Five neutrons in the 0g9/2 shell with a Gaussian force: bounds on the lowest I = 17/2 level

Five neutrons occupy one j = 9/2 orbit, a finite basis of 10 states, as in the simplest model of ⁷³Ni on a ⁶⁸Ni core. In MeV,
H = −2 n₀ − 0.64 n₂ − 0.18 n₄ + 0.02 n₆ + 0.17 n₈,
where n_J counts the pairs of angular momentum J = 0, 2, …, 8. The pair energies come, scaled and rounded, from an attraction ∝ exp(−r²/μ²) in even partial waves, and a repulsion half as strong in odd ones, with μ = 1 in units of the oscillator length. Bound E, the lowest of the two levels with total spin I = 17/2.

Bounds are rounded outwards (lower ones down, upper ones up), and the certificate's collected terms down. Gaps and percentages come from the printed numbers.

⟨H⟩ depends only on the mean n_J ≥ 0, so minimizing it under any conditions that every state obeys bounds E from below. There are 5·4/2 = 10 pairs, so E ≥ 10·(−2) = −20. Written as a sum over pairs, I² fixes X = 6 n₂ + 20 n₄ + 42 n₆ + 72 n₈ at I(I + 1) + 5·3·j(j + 1) = 323/4 + 1485/4 = 452. These sum rules give −6.38, at n₀ = 67/18 and n₈ = 113/18.

The square of the rank-k multipole operator (k = 2, …, 9) can't be negative. Recoupled into pairs, it is G_k = 5 + 2 Σ R_k(J) n_J ≥ 0, with R_k(J) = −10{9/2 9/2 J; 9/2 9/2 k} (a 6j symbol). With v particles unpaired (the seniority), the quasi-spin Casimir gives n₀ = (5 − v)(7 − v)/20. The levels divide into 1 with v = 3 and 1 with v = 5, so n₀ ≤ 2/5.

Of these 9 inequalities the minimum violates five. Each step imposes the violated one that raises the bound most. Only the closest runners-up are named, and bounds come from the unrounded minima.
1. Imposing n₀ ≤ 2/5 gives E ≥ −2.11, at n₀ = 2/5, n₂ ≈ 3.62 and n₈ ≈ 5.98. In its place, G₃ (which was −8.6) would give −2.74, G₅ (which was −5.4) would give −3.77 and G₉ (which was −2.4) would give −4.11.
2. G₃ = 5 − (858 n₀ + 299 n₂ − 347 n₄ − 160 n₆ + 420 n₈)/429 is −4.18 there. Imposing G₃ ≥ 0 gives E ≥ −1.36, at n₀ = 2/5, n₂ ≈ 2.07, n₆ = 215/63 and n₈ = 144/35.
Now all 9 hold. For a certificate, subtract the conditions with rounded multipliers, collect terms, and give all 10 pairs the lowest coefficient:
H ≥ H − 1.049 (2/5 − n₀) − 0.1783 G₃ − 0.01303 (X − 452)
≥ 4.5784 − 0.5944 n₀ − 0.5940 n₂ − 0.5849 n₄ − 0.5938 n₆ − 0.5937 n₈
≥ 4.5784 − 10·0.5944 ≥ −1.37. The unrounded certificate, which isn't printed, proves the stronger −1.36.
Leaving out one group at a time, the linear program falls to −2.30 without seniority and to −2.11 without the odd-rank G_k, and can spare the even-rank G_k.

Trial states in this sector bound E from above. One of greatest G₂, with n_J ≈ 0, 1.88, 1.50, 2.19, 4.42, gives E ≤ −0.67. The best I = 17/2 vector in 5 determinants (5 ms), with n_J ≈ 0.40, 0.97, 1.16, 3.83, 3.64, gives E ≤ −0.93. (The state of seniority 3 does as well, to two decimals.) The best vector's excess of 0.44 MeV over −1.37 comes from the certificate's terms (multiplier times value in the unrounded state), led by 0.1783·2.33 for G₃ (94%) and 0.0095·1.16 for n₄ (3%). The other 3% is rounding and smaller terms.

For O of the form a†a†a† (T1) or a†a†a (T2), the three-body terms of O†O + OO† ≥ 0 cancel, which leaves 22 matrix conditions on the n_J, of size ≤ 5. Step 2 violates ten, above all T2 at rank 3/2. That one implies −17 n₀ − 73 n₂ + 262 n₄ + 37 n₆ − 69 n₈ ≥ 0, where step 2 has −316, and this cut alone gives −1.35. With all 22, a minimum (uncertified) has n_J ≈ 0.40, 1.42, 1.47, 2.30, 4.41.
conditions | E ≥ | gap | time
sum rules | −6.38 | 251% | <1 ms
linear program | −1.36 | 20% | <1 ms
+ T1 | −1.25 | 15% | 20 ms
+ T2 | −1.18 | 12% | 30 ms
Gaps to the upper bound are shares of the 2.17 MeV spread of the pair energies. So −1.18 ≤ E ≤ −0.93 MeV, with the lower bound from the T2 row, whose own certificate isn't printed.

Nearby spins have these numbers of levels, two lower bounds and upper bound.
I | levels | linear program | + T1, T2 | E ≤
9/2 | 3 | −2.93 | −2.85 | −2.73
11/2 | 2 | −1.95 | −1.77 | −1.43
13/2 | 2 | −1.78 | −1.60 | −1.45
15/2 | 2 | −1.59 | −1.41 | −0.95
17/2 | 2 | −1.36 | −1.18 | −0.93
19/2 | 1 | −0.69 | −0.43 | −0.07
21/2 | 1 | −0.84 | −0.66 | −0.64
25/2 | 1 | 0.20 | 0.50 | 0.51
The ground state lies at or below −2.73. Run on all 12 possible spins, listed or not, the linear program proves that it has I = 9/2, the least bound among the rest being −2.36 at I = 3/2.